Rydberg blockade on a triangulated polyhedron with 10 vertices, at detuning Δ = −1

Among 10 atoms, the blockaded pairs are the path 1–2–…–10, 1–3, 1–7, 1–8, 2–6, 2–7, 3–6, 3–8, 4–6, 4–8, 4–10, 5–9, 5–10, 6–9, 7–9, 8–10. No such pair may be doubly excited. In units of half the Rabi frequency, H = −Σ σˣᵢ − Δk on the allowed configurations, where k counts excited atoms and Δ = −1. Bound the lowest energy E₀.

Bounds, including those on Hψ/ψ, ⟨k⟩ and the cliques' levels, are rounded outwards (lower ones down, upper ones up). Widths come from the printed bounds.

Keeping the blockade only inside the cliques {1,3,8}, {2,6,7}, {4,5,10}, {9} enlarges the space, which can only lower the energy. Each clique is then a superatom whose drive grows as √size, with lowest level −(−1 + √(1 + 4×3))/2 > −1.303 and −(−1 + √(1 + 4×1))/2 > −0.619, so E₀ ≥ −3×1.303 − 0.619 = −4.528.

Off-diagonal elements are ≤ 0, so E₀ ≥ min Hψ/ψ for any ψ > 0 (Barta). The N(k) configurations with k excitations leave at most F(k) atoms free to be excited. Take ψ = 0.42ᵏ. Then Hψ/ψ (last column) is lowest for an excited set that leaves the most free:
k | N | such a set | its free atoms | F | −k/0.42 + k − 0.42F ≥
0 | 1 | {} | {1…10} | 10 | −4.2
1 | 10 | {1} | {4,5,6,9,10} | 5 | −3.49
2 | 21 | {3,7} | {5,10} | 2 | −3.61
3 | 6 | {1,4,9} | {} | 0 | −4.15
So this ψ gives E₀ ≥ −4.20. From above, ψ = 0.35ᵏ weights the rows by N×0.1225ᵏ ≈ 1, 1.23, 0.315, 0.0110. The unrounded weights give ⟨k⟩ ≥ 0.740, so E₀ ≤ −(−1 + 2/0.35)⟨k⟩ ≤ −3.48.

Now let ψ be any function of k. Barta gives E₀ ≥ −3.74 if every ratio r(k) = ψ(k+1)/ψ(k) has F(k)r(k) ≤ 3.74 + k − k/r(k−1). Rounding each down:
  r(0) = 3.74/10 → 0.374
  r(1) = (3.74 + 1 − 1/0.374)/5 → 0.413
  r(2) = (3.74 + 2 − 2/0.413)/2 → 0.448
and finally 3.74 + 3 − 3/0.448 ≈ 0.044 ≥ 0. This is a tridiagonal eigenproblem with squared off-diagonals (k+1)F(k) = 10, 10, 6. Rayleigh's upper bound replaces F(k) by its mean (k+1)N(k+1)/N(k), giving 10, 2²×21/10 ≈ 8.40, 3²×6/21 ≈ 2.57.

Or each excited atom brings its own factor:
atoms | neighbours | factor | true occupation ≈
1, 2, 5, 10 | 1: {2,3,7,8} | 0.46 | 0.09
3, 4, 7, 9 | 3: {1,2,4,6,8} | 0.4 | 0.08
6, 8 | 6: {2,3,4,5,7,9} | 0.36 | 0.06
Of the 38 configurations, none is worse than the first of these three:
  {3,5,7} excited, none free: 3 − 2/0.4 − 1/0.46 ≥ −4.174
  none excited, all free: −4×0.46 − 4×0.4 − 2×0.36 ≥ −4.160
  {2,5,8} excited, none free: 3 − 2/0.46 − 1/0.36 ≥ −4.126
So E₀ ≥ −4.174, against −4.20 with one factor.

Barta's and Rayleigh's bounds, each optimized separately, with parameters counted after symmetry and widths relative to the 3.51353 that driving provably gains:
  ψ(k), from the two tridiagonal eigenvalues (3 parameters): [−3.7381, −3.5012], 6.7%
  a factor per excited atom (3 parameters): [−4.1572, −3.5032], 19%
  × a function of k (5 parameters): [−3.6555, −3.5098], 4.1%
  × a factor per free atom (8 parameters): [−3.5198, −3.5133], 0.18%
  × second-neighbour pair factors (12 parameters): [−3.51354, −3.51353], <0.001%
  eigenvector (all 38 configurations): [−3.51354, −3.51353]

Eigenvectors also give E₀ ≥ −3.3217 at Δ = −1.25 and −3.722 at −0.75. By concavity in Δ, the ground state's ⟨k⟩ lies between 4(3.51353 − 3.3217) = 0.76732 and 4(3.722 − 3.51353) = 0.83388.